Anisotropic four-photon Rabi model with a Kerr term: lowest level of a sector

A doublet (σz = ±1, σ₊ = σ₋† = |↑⟩⟨↓|) couples to an untruncated oscillator a. In units of a's quantum,
H = a†a + 1.5σz + 0.25a†²a² + 0.1(a⁴σ₊ + a†⁴σ₋) + 0.08(a†⁴σ₊ + a⁴σ₋).
Enclose the lowest energy E among the states that H connects to |0,↓⟩ (no quanta).

Bounds are rounded outwards (lower ones down, upper ones up). Gaps, misses and percentage errors come from the printed numbers.

a⁴σ₊ annihilates |0,↓⟩, and a†⁴σ₊ and a†⁴σ₋ alternately generate |0,↓⟩, |4,↑⟩, |8,↓⟩, |12,↑⟩, |16,↓⟩, …. In this chain d(n) = ⟨n|H|n⟩ and β(n) = ⟨n−1|H|n⟩², counting sites from 0.
|8j,↓⟩: d(2j) = 8j − 1.5 + 0.25(8j)(8j−1) = 16j² + 6j − 1.5, β(2j) = 0.01(8j)(8j−1)(8j−2)(8j−3).
|8j+4,↑⟩: d(2j+1) = (8j+4) + 1.5 + 0.25(8j+4)(8j+3) = 16j² + 22j + 8.5, β(2j+1) = 0.0064(8j+4)(8j+3)(8j+2)(8j+1).
Thus d = −1.5, 8.5, 20.5, 46.5, 74.5, 116.5, 160.5, 218.5, … and β = 0, 0.1536, 16.8, 76.032, 436.8, 744.192, 2550.24, 3144.96, ….

For any weight q > 0, a link can lower the energy by at most qψ(n)² + (β/q)ψ(n−1)², by a completed square. So H ≥ diag R, with R(n) = d(n) − q(n) − β(n+1)/q(n+1) and q(0) = 0. The weights q(2j) = 0.2(8j)(8j−1) and q(2j+1) = 0.2(8j+4)(8j+3) give
R(2j) = 16j² + 6j − 1.5 − 0.2(8j)(8j−1) − 0.032(8j+2)(8j+1) = 1.152j² + 6.832j − 1.564,
R(2j+1) = 16j² + 22j + 8.5 − 0.2(8j+4)(8j+3) − 0.05(8j+6)(8j+5) = 6.4j + 4.6.
So R = −1.564, 4.6, 6.42, 11, 16.708, … and E ≥ R(0) = −1.564.

Now keep sites 0 to 3 exact. Beyond site 3, R(n) ≥ R(4) = 16.708 ≥ x = −1.5169, so there the pivots of H − x, eliminated inwards by p(n) = d(n) − x − β(n+1)/p(n+1), are at least q(n). From q(4) = 48, rounding down:
p(3): 48.0169 − 436.8/48 → 38.9169
p(2): 22.0169 − 76.032/38.9169 → 20.0631
p(1): 10.0169 − 16.8/20.0631 → 9.1795
p(0): 0.0169 − 0.1536/9.1795 → 0.0001
All are positive, so E ≥ −1.5169. The state ψ = (500, −21, 4, −1) has Σψ² = 250458 and Σdψ² = −375000 + 3748.5 + 328 + 46.5 = −370877, and the links subtract 2(10500√0.1536 + 84√16.8 + 4√76.032) ≥ 8988, so ⟨H⟩ ≤ (−370877 − 8988)/250458 ≤ −1.5166.

The coupling lowers the level by S = d(0) − E ≈ 0.0167. Each row is a separate certificate, whose pivots keep more digits than the worked ones.
last site kept | lower (pivots) | upper (chain cut there) | gap/S | time
1 | −1.5181 | −1.5153 | 0.17 | 5 ms
2 | −1.51681 | −1.51659 | 0.013 | 6 ms
3 | −1.516734 | −1.516705 | 0.0017 | 5 ms
4 | −1.5167243 | −1.5167214 | 1.7e-4 | 5 ms
5 | −1.51672364 | −1.51672317 | 2.8e-5 | 6 ms
6 | −1.516723514 | −1.516723461 | 3.2e-6 | 5 ms

The bound −1.564 misses by 283% of S, of which 25% is ⟨R⟩ − R(0) and 75% the dropped squares. Uncertified, ⟨a†a⟩ ≈ 0.00791 and ⟨σz⟩ ≈ −0.996.

Second-order perturbation theory about site 0 gives −1.5 − 0.1536/10 ≈ −1.51536, which is too high by 8.2% of S. Fourth order adds (0.1536/10²)(0.1536/10 − 16.8/22) ≈ −0.00115, and the sum, −1.51651, is too high by 1.3% of S. Without the odd links (rotating-wave approximation) the lowest level is the unpaired |0,↓⟩, at −1.5, which is too high by 100% of S.